Lower bounds from smaller clusters, for α p̄ p̄ μ⁻

Four point charges move in continuous three-dimensional space, with H = Σ pᵢ²/2mᵢ + Σᵢ<ⱼ qᵢqⱼ/rᵢⱼ and ħ = 1. Particles 1 to 4 are α, p̄, p̄, μ⁻, with charges +2, −1, −1, −1 and masses 35.28, 8.88, 8.88, 1 in muon masses, so that energies are in muonic hartree. Only Coulomb forces act, and nothing decays. E is the bottom of the spectrum, at zero total momentum, with identical particles symmetric in space. Labels such as 12 name groups of particles. Bound E by splitting H.

Bounds are rounded outwards (lower ones down, upper ones up), with each ν in the sums over pairs rounded down. Gaps, and percentages of them, come from the printed numbers.

If H is split into pieces, E is at least the sum of their ground energies. An attraction −g/r with kinetic energy νk²/2, where the momentum k is conjugate to the separation, has the ground energy −g²/(2ν). An isolated pair has ν = 1/mᵢ + 1/mⱼ:
attracting pairs | g | ν | energy alone
12, 13 | 2 | 1/35.28 + 1/8.88 | −14.19
14 | 2 | 1/35.28 + 1 | −1.945

Drop the repulsions (23, 24, 34) and divide each particle's kinetic energy equally among its attractions. Rounded down, the pairs get ν₁₂ = ν₁₃ = 0.1220; ν₁₄ = 1.009, so E ≥ −½[2 × 4/0.1220 + 4/1.009] ≥ −34.770. Better, particle 1 gives 0.5 to 12 and 0.5 to 13. Then ν₁₂ = ν₁₃ = 0.1267; ν₁₄ = 1, and E ≥ −½[2 × 4/0.1267 + 4/1] ≥ −33.571.

At zero total momentum p₁ can be eliminated, and any combination Σcₙpₙ with cⱼ − cᵢ = 1 (and c₁ = 0) is conjugate to the separation of i and j. A semidefinite program picks
k₁₂ = p₂ + 0.102p₃ + 0.164p₄, ν₁₂ = 0.1393
k₁₃ = 0.102p₂ + p₃ + 0.164p₄, ν₁₃ = 0.1393
k₁₄ = 0.003p₂ + 0.003p₃ + p₄, ν₁₄ = 1.019
To three decimals, Σνk² is 0.141p₂² + 0.141p₃² + 1.026p₄² + 0.057p₂·p₃ + 0.056p₂·p₄ + 0.056p₃·p₄, and twice the kinetic energy is 0.141p₂² + 0.141p₃² + 1.028p₄² + 0.057p₂·p₃ + 0.057p₂·p₄ + 0.057p₃·p₄. Unrounded, the latter minus the former is positive semidefinite. So E ≥ −½[2 × 4/0.1393 + 4/1.019] ≥ −30.678.

A triple can also keep part of a repulsion. Each takes a positive part of the kinetic form, which fixes its three ν (rounded here, with their shares of the isolated values; the rest of each is spent in triples that lack that pair). Its energy is at least inf (hφ)/φ for its Hamiltonian h and any φ > 0 (Barta). Here log φ is a polynomial of 255 terms in compactified distances, and Bernstein expansions verify the infimum. With optimized shares:
123: potential −1.84/r₁₂ − 1.84/r₁₃ + 1/r₂₃, with ν₁₂ = 0.1278 (91%), ν₁₃ = 0.1278 (91%), ν₂₃ = 0.1993 (88%). Its pair 12 alone would have −13.25, and the triple is above −18.6343.
124 (and likewise 134): potential −0.16/r₁₂ − 1/r₁₄ + 1/r₂₄, with ν₁₂ = 0.01316 (9.3%), ν₁₄ = 0.51417 (50%), ν₂₄ = 0.47104 (42%). Its pair 12 alone would have −0.9726, and the triple is above −1.0592.
So E ≥ −18.6343 − 2 × 1.0592 ≥ −20.753.

From above, the separately calculated fragments 123 + 4 give E ≤ −20.504, which 200 correlated Gaussians don't improve. Relative to that energy:
pieces | E ≥ | gap | seconds
pairs, equal shares | −34.770 | 70% | –
pairs, tuned shares | −33.571 | 64% | –
pairs, mixed momenta | −30.678 | 50% | 0.04
triples | −20.753 | 1.2% | 52
Thus −20.753 ≤ E ≤ −20.504, from the row for triples. Triples close 98% of the gap that pairs leave.

The rest is uncertified. The triples' own trial energies add up to −20.533, so up to about 88% of their gap comes from bounding them, and the rest from the splitting. With the repulsions dropped, the best triples would give about −30.6. The last column is the loss, relative to |E|, of the best splitting without that triple and its copies.
triple | loss without it
123 | 40%
124 (×2) | 9.4%